Choosing N-representability conditions beyond P, Q and G: 10 electrons in 8 orbitals of the molecule CC(=S)Cl with its C2–Cl bond stretched to 2.45 Å

The molecule C₂H₃ClS (SMILES CC(=S)Cl, with its heavy atoms numbered from the left), with its C2–Cl bond stretched from 1.73 to 2.45 Å. Its heavy atoms lie in the xy plane. Bond lengths in Å: C2–S 1.61. We keep 10 electrons in 8 localized RHF/6-31G* orbitals, and freeze the other 38. Filled in the mean field: 1 = σ(C2–S), 2 = σ(C2–Cl), 3 = p(Cl), 4 = πz(C2–S), 5 = p(S). Empty: 6 = πz*(C2–S), 7 = σ*(S–C2–Cl), 8 = σ*(C2–S).

H = Σ h_pq E_pq + ½ Σ (pq|rs)(E_pq E_rs − δ_qr E_ps), where E_pq = a_p†a_q + b_p†b_q, and a and b annihilate up and down electrons. Our bounds are for this finite model, defined by these rounded integrals, with h_pq = h_qp, (pq|rs) = (qp|rs) = (rs|pq) and all others zero. Repulsion integrals under 15 were replaced by their mean field. All energies are in millihartree.
h11 = −4260, h22 = −3161, h33 = −2723, h44 = −3260, h55 = −3165, h66 = −3124, h77 = −3125, h88 = −3069, h12 = 5, h13 = −7, h15 = 24, h17 = −25, h18 = −140, h25 = −159, h27 = −240, h28 = −87, h35 = −8, h46 = −172, h57 = −156, h78 = −117
(11|11) = 698, (11|22) = 289, (11|33) = 186, (11|44) = 455, (11|55) = 419, (11|66) = 469, (11|77) = 424, (11|88) = 561, (22|22) = 448, (22|33) = 394, (22|44) = 232, (22|55) = 214, (22|66) = 281, (22|77) = 380, (22|88) = 260, (33|33) = 519, (33|44) = 164, (33|55) = 161, (33|66) = 184, (33|77) = 286, (33|88) = 173, (44|44) = 413, (44|55) = 376, (44|66) = 397, (44|77) = 321, (44|88) = 420, (55|55) = 441, (55|66) = 340, (55|77) = 295, (55|88) = 409, (66|66) = 465, (66|77) = 397, (66|88) = 431, (77|77) = 454, (77|88) = 381, (88|88) = 512
(14|14) = 52, (15|15) = 36, (16|16) = 29, (17|17) = 28, (18|18) = 119, (23|23) = 22, (27|27) = 113, (45|45) = 18, (46|46) = 113, (48|48) = 25, (57|57) = 51, (58|58) = 25, (67|67) = 19, (68|68) = 31, (78|78) = 27
(11|12) = −18, (11|17) = −18, (11|18) = 70, (11|25) = 47, (11|27) = 117, (11|28) = 28, (11|46) = 57, (11|57) = 27, (11|78) = −19, (22|12) = 21, (22|17) = 21, (22|18) = 49, (22|27) = −34, (22|28) = −15, (22|46) = 60, (22|57) = 61, (22|78) = 16, (33|18) = 19, (33|25) = −22, (33|27) = −102, (33|28) = −22, (33|46) = 27, (33|57) = 42, (33|78) = 19, (44|25) = 23, (44|27) = 74, (44|28) = 21, (55|12) = −17, (55|18) = −41, (55|27) = 57, (55|28) = 24, (55|46) = −48, (55|57) = −53, (66|18) = 68, (66|25) = 37, (66|27) = 106, (66|46) = 73, (66|57) = 29, (66|78) = −17, (77|18) = 87, (77|25) = 32, (77|27) = 74, (77|46) = 87, (77|57) = 65, (88|18) = 34, (88|25) = 32, (88|27) = 99, (88|28) = 26, (88|46) = 18, (88|78) = −16
(12|17) = 17, (14|16) = 22, (14|68) = 35, (15|17) = 17, (15|58) = −16, (15|78) = 22, (16|48) = 19, (16|68) = 20, (17|78) = 22, (18|25) = 19, (18|27) = 39, (18|46) = 88, (18|57) = 55, (25|27) = 34, (25|46) = 20, (27|28) = 15, (27|46) = 36, (46|57) = 59

How cheaply can we bound the energy E of the lowest singlet to within 3? The variational 2-RDM (two-electron reduced density matrix) lower bound, or bootstrap, is a semidefinite program. Its unknowns are the one- and two-body moments (expectation values), and it minimizes ⟨H⟩ under conditions that the true state meets. The moments that it finds, the minimizer, need not be those of any state. They can be taken real, and averaged over spin rotations and the changes of orbitals' signs that leave H unchanged. We start with the sum rules ⟨N⟩ = 10, ⟨E_pq N⟩ = 10⟨E_pq⟩ and ⟨S²⟩ = 0, and with ⟨O†O⟩ ≥ 0 for every O that removes two electrons (the P condition), adds two (Q) or moves one (G). At each step we try further conditions, going on to larger ones, up to a limit, if none gains much. We shortlist them by their results, and from that list keep the cheapest that meets the target, or else the cheapest that gains at least half as much as the best.

For orbital 1, say, α1 = a1†a1, β1 = b1†b1, α1′ = 1 − α1, n1 = E11, m1 = 2 − n1, S1 is its spin, and z1 and s1 project on zero and single occupation. A configuration lists the number of electrons in each orbital. The upper bound comes from a truncated configuration-interaction (CI) trial state, here multireference CISD (up to two electrons moved from 22222000, 20222020 or 22202200), at −19401.38. Its main configurations, with their weights rounded down, are 22222000 91.2%, 22202200 2.0%, 20222020 2.0%, 22211110 1.2%, 12212101 0.75%, 12221011 0.34%. We build several such states with the help of full CI, which is affordable here, and pick one with a small error. Full CI also guides the search, by showing how much is left to gain. Numbers are computed in floating point unless they are called proved. Proved bounds are rounded outwards. Unproved energies and gains can be off by 1 in their last digit, as we round them so that they add up. Working uses the printed numbers, an expectation value given without working uses the unrounded moments, and a 0 may be a small number rounded.

Step 1. P, Q and G give −19411.08, which leaves a gap of 9.70. We show a few of the moments, rounded, in units of 10⁻⁴. We mostly pick ones that differ a lot from the trial state's, or that a test below depends on.
moment | meaning | trial state | minimizer
z1 | σ(C2–S) empty | 31 | 75
m2n6 | holes in σ(C2–Cl) times electrons in πz*(C2–S) | 63 | 444
m2n7 | holes in σ(C2–Cl) times electrons in σ*(S–C2–Cl) | 970 | 1113
m5n7 | holes in p(S) times electrons in σ*(S–C2–Cl) | 310 | 598
S1·S4 | spin correlation of σ(C2–S) and πz(C2–S) | −36 | −47
S4·S7 | spin correlation of πz(C2–S) and σ*(S–C2–Cl) | −5 | −78
E74E65 | electrons from πz(C2–S) to σ*(S–C2–Cl) and from p(S) to πz*(C2–S) | 1148 | 1817
Against the trial state, the minimizer changes the terms of H that move no electrons by +20.2. Among the others, it saves most on moving two electrons from πz(C2–S) and p(S) to πz*(C2–S) and σ*(S–C2–Cl) (−5.9), then a pair from σ(C2–S) to σ*(C2–S) (−4.1), then an electron from πz(C2–S) to πz*(C2–S) (−3.7).
With K = n6 + n7 + n8 electrons excited, ⟨K(K − 1)⟩/⟨K⟩ would be 1 for double excitations alone. It is 1.06 in the trial state and 1.63 in the minimizer, whose excitations come in larger bunches.

Erdahl's T1 condition is ⟨O†O + OO†⟩ ≥ 0 for any sum O of products of three annihilators. The three-body terms cancel. T2 is like T1, but for products of a creator followed by two annihilators. The negative eigenvalues of the whole T1 matrix, over spin orbitals, add up to −1887 in those units, with most weight on products of the orbitals 267 (9%), 168 (7%), 257 (6%) and 148 (5%). Those of T2 add up to −10347, led by 4†27 (2%), 2†18 (2%), 4†46 (2%) and 6†48 (2%).

To find the numbered tests, we scan thousands of simple inequalities at the minimizer, and pick a few that it breaks, favouring short ones with a large estimated gain.

(1) X = α2′ + α3′ + α5′ − α7 takes integer values, so X(X − 1) ≥ 0.
⟨½X(X − 1)⟩ = ⟨α7 + α2′α3′ + α2′α5′ − α2′α7 + α3′α5′ − α3′α7 − α5′α7⟩ = 469 + 0 + 19 − 292 + 0 − 0 − 208 = −12, which is impossible. The trial state gives 3.9. Mixing in 12/15.9 ≈ 75% of the trial state would repair it, so alone it can close at most that much of the gap.

(2) W = 2 S1·S8 + S1·S4 vanishes unless σ(C2–S) has an unpaired electron. If only orbital 8 has one too, W ≥ −3/2, and if only 4 has, W ≥ −¾. If both have, W is ¾ in the quartet and −¾ ± ½√3 in the doublets. So, rounding down, W ≥ −(13/8) s1.
⟨(13/8) s1 + 2 S1·S8 + S1·S4⟩ = (13/8)(102) + 2(−72) + (−47) = −25.25, which is impossible. The trial state gives 19.1.

(3) This tests the amplitude for moving two electrons from σ(C2–S) and πz*(C2–S) to πz(C2–S) and σ*(C2–S) with the T2 operators u = b1†a1a8, v = b4†a1a6 and w = b5†a1a5, writing (u,v) for ⟨u†v + vu†⟩.
(u,u) = ⟨α1β1′α8 + α1′β1α8′⟩ = ⟨α1′ − α1′β1′ − α1′α8 + β1′α8⟩ = 126 − 75 − 122 + 74 = 3
(v,v) = ⟨α1β4′α6 + α1′β4α6′⟩ = ⟨α1′ − α1′β4′ − α1′α6 + β4′α6⟩ = 126 − 53 − 39 + 301 = 335
(w,w) = ⟨α1α5β5′ + α1′α5′β5⟩ = ⟨β5′ + α1′α5′ − α1′β5′ − α5′β5′⟩ = 232 + 24 − 32 − 90 = 134
(u,v) = ⟨−a8†b4†b1a6⟩ = 62
(u,w) = ⟨−a8†b5†b1a5⟩ = −29
(v,w) = ⟨−a6†b5†b4a5⟩ = 15
For O = 6u − v + w, (O,O) = 36(3) + 335 + 134 − 12(62) + 12(−29) − 2(15) = −545, which is impossible. The trial state gives 265. So alone it can close at most 545/810 ≈ 67% of the gap.

Braces limit O to some orbitals. Three sets in braces give the orbitals for each of O's three factors. We can ask that a few orbitals have a positive reduced density matrix, with only the electron numbers and spins that the other orbitals can complete. Its higher moments are new unknowns, shared with any other condition on those orbitals.
A condition's cost is its number of Lagrange multipliers: one for an equation or inequality, and r(r + 1)/2 for each spin block with r rows, which makes 6304 for P, Q and G. Its least eigenvalue is that of its matrix at the current minimizer, in the moments' units, with a row for each distinct product of operators. Its gain is the rise in the bound when we add it and solve again. A density matrix has a row for each allowed state. Higher moments are chosen to make the least eigenvalue as large as possible, even where kept conditions share them.
To search for good orbitals for a type of condition, we estimate the gains of many choices, solve with up to three of the most promising, and list the best. Other candidates may just take the orbitals of a numbered test. In all we solve with 23 conditions, and list 12. From a long list like this one we also drop some at random, but never the best of all.
condition | cost | least eigenvalue | gain
(3) alone | 1 | – | 0.11
(1) alone | 1 | – | 0.07
(3) with any coefficients | 6 | −14 | 0.11
density matrix of {1,4,8} | 105 | −0.63 | 0.09
density matrices of {1,2,5}, {1,5,8} and {1,7,8} | 315 | −2.3 | 0.65
(2) for every choice of orbitals | 336 | – | 0.05
T2 on {1,7,8} | 423 | −23 | 0.12
density matrix of {2,3,5,7} | 902 | −0.60 | 0.20
density matrix of {1,5,7,8} | 902 | −1.1 | 1.15
T2 on {1,5,6,8}†{1,8}{4,6,8} | 1200 | −23 | 0.49
T2 on {1,2,5,8}†{4,6}{1,2,5,8} | 2608 | −53 | 1.07
T1 on {1,2,4,5,7,8} | 2695 | −58 | 1.50
We keep the density matrix of {1,5,7,8}, and the gap falls to 8.55.

Step 2.
moment | meaning | trial state | minimizer
z1 | σ(C2–S) empty | 31 | 60
m2n6 | holes in σ(C2–Cl) times electrons in πz*(C2–S) | 63 | 437
S6·S7 | spin correlation of πz*(C2–S) and σ*(S–C2–Cl) | 4 | 64
E41E86 | electrons from σ(C2–S) to πz(C2–S) and from πz*(C2–S) to σ*(C2–S) | −365 | −467
E74E65 | electrons from πz(C2–S) to σ*(S–C2–Cl) and from p(S) to πz*(C2–S) | 1148 | 1675
⟨K(K − 1)⟩/⟨K⟩ is 1.55, against 1.06 in the trial state.

The negative eigenvalues of T2 add up to −7737, led by 4†27 (3%), 6†48 (3%), 4†46 (3%) and 2†26 (2%).

(4) This tests the amplitude for moving two electrons from σ(C2–S) and πz*(C2–S) to πz(C2–S) and σ*(C2–S) with the T2 operators u = b1†a1a8, v = b4†a1a6 and w = b5†a1a7.
(u,u) = ⟨α1β1′α8 + α1′β1α8′⟩ = ⟨α1′ − α1′β1′ − α1′α8 + β1′α8⟩ = 122 − 60 − 112 + 55 = 5
(v,v) = ⟨α1β4′α6 + α1′β4α6′⟩ = ⟨α1′ − α1′β4′ − α1′α6 + β4′α6⟩ = 122 − 44 − 34 + 289 = 333
(w,w) = ⟨α1β5′α7 + α1′β5α7′⟩ = ⟨α1′ − α1′β5′ − α1′α7 + β5′α7⟩ = 122 − 22 − 43 + 76 = 133
(u,v) = ⟨−a8†b4†b1a6⟩ = 63
(u,w) = ⟨−a8†b5†b1a7⟩ = 15
(v,w) = ⟨−a7†b4†b5a6⟩ = −32
For O = 6u − v − w, (O,O) = 36(5) + 333 + 133 − 12(63) − 12(15) + 2(−32) = −354, which is impossible. The trial state gives 224.

T2′ extends T2 by letting each of its two squares add its own single annihilators, on any of the same orbitals, to O. Doublet or quartet limits O to that spin.
We solve with 7 conditions, and list 4.
condition | cost | least eigenvalue | gain
T2 on {1,4,5}†{1}{6,7,8} | 216 | −9.4 | 0.15
T2′ on {4,6,8} | 606 | −19 | 0.03
quartet T2 on {2,5,7,8}†{2,5,6,7}{4,5,6,7} | 820 | −43 | 0.41
density matrix of {1,4,6,8} | 902 | −0.99 | 1.34
We keep the density matrix of {1,4,6,8}, and the gap falls to 7.21.

Step 3.
moment | meaning | trial state | minimizer
m5 | holes in p(S) | 269 | 431
m2n6 | holes in σ(C2–Cl) times electrons in πz*(C2–S) | 63 | 320
S4·S7 | spin correlation of πz(C2–S) and σ*(S–C2–Cl) | −5 | −70
E64 | an electron from πz(C2–S) to πz*(C2–S) | 374 | 255
E74E65 | electrons from πz(C2–S) to σ*(S–C2–Cl) and from p(S) to πz*(C2–S) | 1148 | 1710
⟨K(K − 1)⟩/⟨K⟩ is 1.40, against 1.06 in the trial state.

The negative eigenvalues of T1 add up to −928, led by 267 (13%), 247 (7%), 168 (6%) and 277 (5%). Those of T2 add up to −5602, led by 4†27 (3%), 2†26 (3%), 2†24 (2%) and 5†27 (2%).

We solve with 12 conditions, and list 7.
condition | cost | least eigenvalue | gain
density matrices of {2,4,5}, {2,4,8}, {2,5,6} and {4,6,7} | 420 | −2.2 | 0.07
T2 on {1,2,5,8}†{2,5}{4,6} | 664 | −28 | 0.20
quartet T2 on {2,5,7,8}†{2,5,6,7}{4,5,6,7} | 820 | −32 | 0.24
T2′ on {1,2,5,7} | 2928 | −23 | 0.17
T2 on {2,4,5,6,7}†{4,6,7}{2,4,5,7} | 6085 | −44 | 0.23
T1 on {1,2,4,5,7,8}{1,2,4,5,7,8}{2,4,5,6,7,8} | 6301 | −43 | 1.33
T1 on {1,2,4,5,6,7,8} | 6958 | −49 | 1.45
We keep T1 on {1,2,4,5,7,8}{1,2,4,5,7,8}{2,4,5,6,7,8}, and the gap falls to 5.88.

Step 4.
moment | meaning | trial state | minimizer
m5 | holes in p(S) | 269 | 402
n6 | electrons in πz*(C2–S) | 718 | 850
n7 | electrons in σ*(S–C2–Cl) | 771 | 931
E64 | an electron from πz(C2–S) to πz*(C2–S) | 374 | 267
E64E75 | electrons from πz(C2–S) to πz*(C2–S) and from p(S) to σ*(S–C2–Cl) | −2173 | −2543
Against the trial state, the minimizer changes the terms of H that move no electrons by +15.0. Among the others, it saves most on moving two electrons from πz(C2–S) and p(S) to πz*(C2–S) and σ*(S–C2–Cl) (−4.4), then an electron from πz(C2–S) to πz*(C2–S) (−2.8), then an electron from p(S) to σ*(S–C2–Cl) (−2.0).
⟨K(K − 1)⟩/⟨K⟩ is 1.24, against 1.06 in the trial state.

The negative eigenvalues of T1 add up to −99, led by 466 (14%), 166 (7%), 366 (6%) and 566 (6%). Those of T2 add up to −2185, led by 5†27 (3%), 2†26 (3%), 2†24 (2%) and 2†27 (2%).

We solve with 12 conditions, and list 10.
condition | cost | least eigenvalue | gain
density matrices of {1,2,3}, {1,2,4}, {1,2,5} and {2,5,7} | 420 | −0.34 | 0.01
density matrix of {2,5,7,8} | 902 | −0.24 | 0.27
T2′ on {2,5,7,8} | 2928 | −10 | 0.07
T1 on {1,2,4,6,7}{1,4,5,6,8}{2,4,5,6,7,8} | 6516 | −11 | 0.10
T1 on {1,2,4,5,6,7,8} | 6958 | −11 | 0.12
T2′ on {1,2,5,7,8} | 10455 | −24 | 0.32
all of T1 | 15792 | −12 | 0.15
T2 on {1,2,4,5,7,8}†{2,5,7}{2,4,5,6,7,8} | 15831 | −42 | 0.48
T2′ on {1,4,5,6,7,8} | 30201 | −15 | 0.69
T2′ on {1,2,4,5,6,7,8}†{1,4,5,7,8}{1,4,5,6,7,8} | 39235 | −27 | 2.09
The last addition has cut the gain of T1 on {1,2,4,5,6,7,8} from 1.45 to 0.12. We keep T2′ on {1,2,4,5,6,7,8}†{1,4,5,7,8}{1,4,5,6,7,8}, and the gap falls to 3.79.

In one more step we solve with 5 conditions, but the one that we would keep narrows the gap by only 1%. We stop without it.

These four additions cost 47340, and fall short of the target. Leaving out each addition in turn would lose 0.00, 0.04, 0.02 and 2.09. For comparison, P, Q and G would leave 6.31 with all of T1 at a cost of 15792, or 2.55 with all of T2′ at a cost of 164856.

For the conditions that we kept, the Lagrange multipliers write H as a constant plus terms with nonnegative expectation values (a sum-of-squares certificate, too long to print). Rounding them and the trial state, checking in exact arithmetic and rounding the result outwards proves −19405.17 ≤ E ≤ −19401.37.
Evaluating the certificate in the trial state shows where the remaining gap is, rounded so as to add up: 0.05 in P, 0.26 in Q, 1.00 in G, 0.08 in the density matrix of {1,4,6,8}, 0.10 in T1 on {1,2,4,5,7,8}{1,2,4,5,7,8}{2,4,5,6,7,8} and 2.30 in T2′ on {1,2,4,5,6,7,8}†{1,4,5,7,8}{1,4,5,6,7,8}. The other condition has under 0.01. Full CI gives −19403.55, so 2.17 of the gap is the trial state's own error.